Symmetry sectors of spinless fermions on a square pyramid

The bonds ⟨ij⟩ are 1–2, 1–4, 1–5, 2–3, 2–5, 3–4, 3–5, 4–5. N fermions have H = Σ [V nᵢnⱼ − t(cᵢ†cⱼ + cⱼ†cᵢ)]. Enclose the lowest eigenvalue E₀, and find its symmetry, for
  (a) N = 3; t = −1; V = 1
  (b) N = 3; t = −2; V = −1
  (c) N = 3; t = 1 on 1–2, 1–4, 2–3, 3–4 and −2 elsewhere; V = −2 on 1–2, 1–4, 2–3, 3–4 and 6 elsewhere
  (d) N = 3; t = 2 on 1–2, 1–4, 2–3, 3–4 and −1 elsewhere; V = −4

Bounds are rounded outwards (lower ones down, upper ones up), and the distance from E₀ to the levels of any other sector is rounded down.

(a) Label each site by its occupation, and order the creation operators by site. A symmetry relabels them, and reordering gives a sign. Split the 10 states by their signs under the site swap (1 2)(3 4) and the site swap (1 3)(2 4). In a sector, the amplitudes of a few configurations fix the rest, and each row below gives Hψ at one of them.

Sector (+ +), on 11100: one level, 0.

Sector (+ −), on 11100, 10101, 10011: [[2, −1, 1], [−2, 2, 2], [2, 2, 3]]. Its characteristic polynomial is x³ − 7x² + 8x + 14. At x = −0.92 − u, it is −(u³ + 9.76u² + 23.4192u + 0.0634…), which has no zero for u ≥ 0, and at x = −0.91 it has the other sign, about 0.17. So the lowest root lies between −0.92 and −0.91.

Sector (− +), on 11100, 11001, 10011: [[4, 1, −1], [2, 3, 0], [−2, 0, 3]]. Each diagonal entry, less the sizes of the rest of its row, gives the start of a Gershgorin disc: 2, 1, 1. So no level is below 1.

Sector (− −), on 11100, 11001, 10101: [[2, 1, −1], [2, 3, 2], [−2, 2, 2]]. Its polynomial is that of (+ −).

So −0.92 ≤ E₀ ≤ −0.91, in sectors (+ −) and (− −). Every level of the other sectors is at least 0.91 higher. A bound from the fully symmetric sector alone would have been false.

(b) Split the 10 states by their signs under the site swap (1 2)(3 4) and the site swap (1 3)(2 4).

Sector (+ +), on 11100: one level, −6.

Sector (+ −), on 11100, 10101, 10011: [[−2, −2, 2], [−4, −2, 4], [4, 4, −3]]. Its polynomial is x³ + 7x² − 16x + 4. At x = −8.86 − u, it is −(u³ + 19.58u² + 95.4588u + 0.249…), and at x = −8.85 it is about 0.70. So the lowest root lies between −8.86 and −8.85.

Sector (− +), on 11100, 11001, 10011: [[2, 2, −2], [4, −3, 0], [−4, 0, −3]]. Gershgorin's discs start at −2, −7, −7. So no level is below −7.

Sector (− −), on 11100, 11001, 10101: [[−2, 2, −2], [4, −3, 4], [−4, 4, −2]]. Its polynomial is that of (+ −).

So −8.86 ≤ E₀ ≤ −8.85, in sectors (+ −) and (− −). Every level of the other sectors is at least 1.85 higher. A bound from the fully symmetric sector alone would have been false.

(c) Split the 10 states by their signs under the site swap (1 2)(3 4) and the site swap (1 3)(2 4).

Sector (+ +), on 11100: one level, −2.

Sector (+ −), on 11100, 10101, 10011: [[−4, −2, 2], [−4, 12, −2], [4, −2, 10]]. Its polynomial is x³ − 18x² + 12x + 608. At x = −4.9 − u, it is −(u³ + 32.7u² + 260.43u + 0.629), and at x = −4.8 it is 25.088. So the lowest root lies between −4.9 and −4.8.

Sector (− +), on 11100, 11001, 10011: [[−6, 2, −2], [4, 10, 0], [−4, 0, 10]]. Its polynomial is x³ − 14x² − 36x + 760 = (x − 10)(x² − 4x − 76). The lowest root is 2 − 4√5 ≈ −6.9443.

Sector (− −), on 11100, 11001, 10101: [[−4, 2, −2], [4, 10, −2], [−4, −2, 12]]. Its polynomial is that of (+ −).

So E₀ = 2 − 4√5 ≈ −6.9443, in sector (− +). Every level of the other sectors is at least 2.04 higher. A bound from the fully symmetric sector alone would have been false.

(d) Split the 10 states by their signs under the site swap (1 2)(3 4) and the site swap (1 3)(2 4).

Sector (+ +), on 11100: one level, −4.

Sector (+ −), on 11100, 10101, 10011: [[−8, −1, 1], [−2, −8, −4], [2, −4, −12]]. Its polynomial is x³ + 28x² + 236x + 584. At x = −14.51 − u, it is −(u³ + 15.53u² + 55.0603u + 0.174…), and at x = −14.5 it is 0.375. So the lowest root lies between −14.51 and −14.5.

Sector (− +), on 11100, 11001, 10011: [[−12, 1, −1], [2, −12, 0], [−2, 0, −12]]. Gershgorin's discs start at −14, −14, −14. So no level is below −14.

Sector (− −), on 11100, 11001, 10101: [[−8, 1, −1], [2, −12, −4], [−2, −4, −8]]. Its polynomial is that of (+ −).

So −14.51 ≤ E₀ ≤ −14.5, in sectors (+ −) and (− −). Every level of the other sectors is at least 0.50 higher. A bound from the fully symmetric sector alone would have been false.